How much frustration a ferromagnet on a six-coordinated hexagonal net survives, J = (J₁, −1, −1)

Spins 1/2 sit on an infinite six-coordinated hexagonal net. Its 3D cell has six sites (A1 to A6), and A5(1,1,0) is A5 shifted by (1,1,0) cells. Each cell's 18 bonds form three symmetry classes:
class 1, J₁ > 0: A1–A3, A1–A6, A2–A4, A2–A5, A3–A6, A4–A5 (making triangles)
class 2, J₂ = −1: A1–A5(1,1,0), A1–A5(1,1,1), A2–A6(0,1,0), A2–A6(0,1,−1), A3–A4(−1,0,0), A3–A4(−1,0,1) (making chains)
class 3, J₃ = −1: A1–A2, A1–A4(0,0,1), A2–A3(0,0,−1), A3–A5, A4–A6, A5–A6(0,0,−1) (making chains)
H = Σ J Sᵢ·Sⱼ counts each bond once, with ħ = 1. Bound J₁*, the largest J₁ at which the fully polarized state is a ground state.

Bounds, including the single magnon's threshold, are rounded outwards (lower ones down, upper ones up), and a tiny safety margin can shift even round values. Gaps and percentages come from the printed bounds, but the figure after “at least” is the exact difference, rounded down.

Let p₁, p₂, p₃ average the singlet projector Π = 1/4 − S·S by class. A cell's energy exceeds the polarized state's by −6J₁p₁ + 6p₂ + 6p₃. Three spins obey aΠ₁₂ + bΠ₂₃ ≥ Π₁₃/(1/a + 1/b) for a, b > 0, like conductances in series. The path A1–A5(1,1,1)–A1(0,0,1)–A2(0,0,1)–A3 spans a class-1 bond. Sharing each ferromagnetic coupling among that path's symmetry copies gives 1/2 to each of its two class-2 bonds and 1/2 to each of its two class-3 bonds. So J₁* ≥ 1/(2 × 2 + 2 × 2) = 1/8.

To test a magnon, tilt the spins by small angles proportional to u = −1, −1, 0, 0, 1, 1 on A1, A2, A3, A4, A5, A6, changing sign with each step along the second axis. A bond's Π is then proportional to (Δu)², and by class Σ(Δu)² is 4 × 1² + 2 × 2² = 12, 0 and 4 × 1² = 4. So J₁* ≤ 4/12 = 1/3 < 0.334.

Each of these optimized states lies below the polarized one for J₁ over its entry, by interval arithmetic.
state | J₁* ≤
24 unentangled spins, repeated by (2,0,0) (0,2,0) (0,0,1), with p₁ = 0.38 | 0.334
two 12-site clusters, repeated by (2,0,0) (0,2,0) (0,0,1), with p₁ = 0.41 | 0.314
two 12-site clusters joined by six 4-site gates, repeated by (2,0,0) (0,2,0) (0,0,1), with p₁ = 0.41 | 0.311
A search for compact bound states of two, three or four magnons found none that beats one magnon.

Spread the coefficients of −6J₁p₁ + 6p₂ + 6p₃ over a cluster to make an operator W, perhaps with added terms whose weights cancel over equivalent places. If W ≥ 0, then summing its symmetry copies shows that no state lies below the polarized one, so J₁* ≥ J₁. Here are six of 48 clusters tried with tuned weights, each the best trade-off of bound and simplicity in its size range, except V, picked as a weaker contrast:
I, A1 with two of its six neighbours and two further sites: A1, A5(1,1,0), A5(1,1,1), A3(1,1,0), A6(1,1,0)
II, A1 with four of its six neighbours and four further sites: A1, A3, A6, A2, A4(0,0,1), A4, A2(0,0,1), A3(1,0,0), A6(0,1,0)
III, A1 with four of its six neighbours and six further sites: A1, A3, A6, A2, A4(0,0,1), A4, A2(0,0,1), A5, A5(0,0,1), A3(1,0,0), A6(0,1,0)
IV, a pentagon with eight of its 18 neighbours: A1, A2, A4, A3(1,0,0), A4(0,0,1), A6, A3, A5, A2(0,0,1), A5(0,0,1), A5(1,1,0), A1(0,0,−1), A6(0,1,0)
V, a class-1 bond with seven of its nine neighbours and four further sites: A1, A3, A6, A2, A2(0,0,1), A5, A4(0,0,1), A4, A5(0,0,1), A4(−1,0,1), A5(1,1,0), A1(0,0,−1), A3(0,0,1)
VI, a pentagon with nine of its 18 neighbours: A1, A2, A4, A3(1,0,0), A4(0,0,1), A6, A3, A5, A2(0,0,1), A5(0,0,1), A5(1,1,0), A1(0,0,−1), A3(0,0,−1), A6(0,1,0)
The table has the best J₁ at which a search by Newton's method certified each, to 0.001, with the number of free weights in brackets.
cluster | sites | equal weights | tuned weights | added pair terms | added four-site terms | gap relative to 0.311 | seconds
I | 5 | 0.124 | none free | none free | none free | 60% | <0.1
II | 9 | 0.075 | 0.137 (4) | 0.138 (7) | 0.141 (27) | 55% | 2
III | 11 | 0.057 | 0.141 (7) | 0.142 (17) | not run | 54% | 4
IV | 13 | 0.053 | 0.144 (19) | 0.147 (57) | not run | 53% | 68
V | 13 | 0.037 | 0.124 (8) | 0.145 (21) | not run | 53% | 30
VI | 14 | 0.054 | 0.146 (21) | 0.149 (70) | not run | 52% | 75

At J₁ = 0.14, number the sites of III from 1 to 11 and share out these weights evenly:
Π, class 1, total −0.84: −0.3 over 1–2, 1–3; 0 over 2–3; −0.44 over 4–6, 5–7; −0.2 over 4–8, 5–9; 0.1 over 6–8, 7–9
Π, class 2, total 6: 3 over 4–11, 5–10; 3 over 6–10, 7–11
Π, class 3, total 6: 3.4 over 1–4, 1–5; 1.8 over 2–7, 3–6; 0.8 over 2–8, 3–9
Interval Cholesky factorization proves W ≥ 0.00077 outside the polarized multiplet, where it vanishes, so J₁* ≥ 0.14. The table's 0.141 comes from a separate certificate at that J₁, with the weights tuned to seven decimals.

The best lower bound is the table's entry for VI with added pair terms, whose certificate isn't printed. So 0.149 ≤ J₁* ≤ 0.311. Cluster VI closes 13% of the distance from 0.125 to 0.311. The softest single magnon found would put the threshold at 0.334, which the state of two 12-site clusters joined by six 4-site gates proves too high by at least 0.022.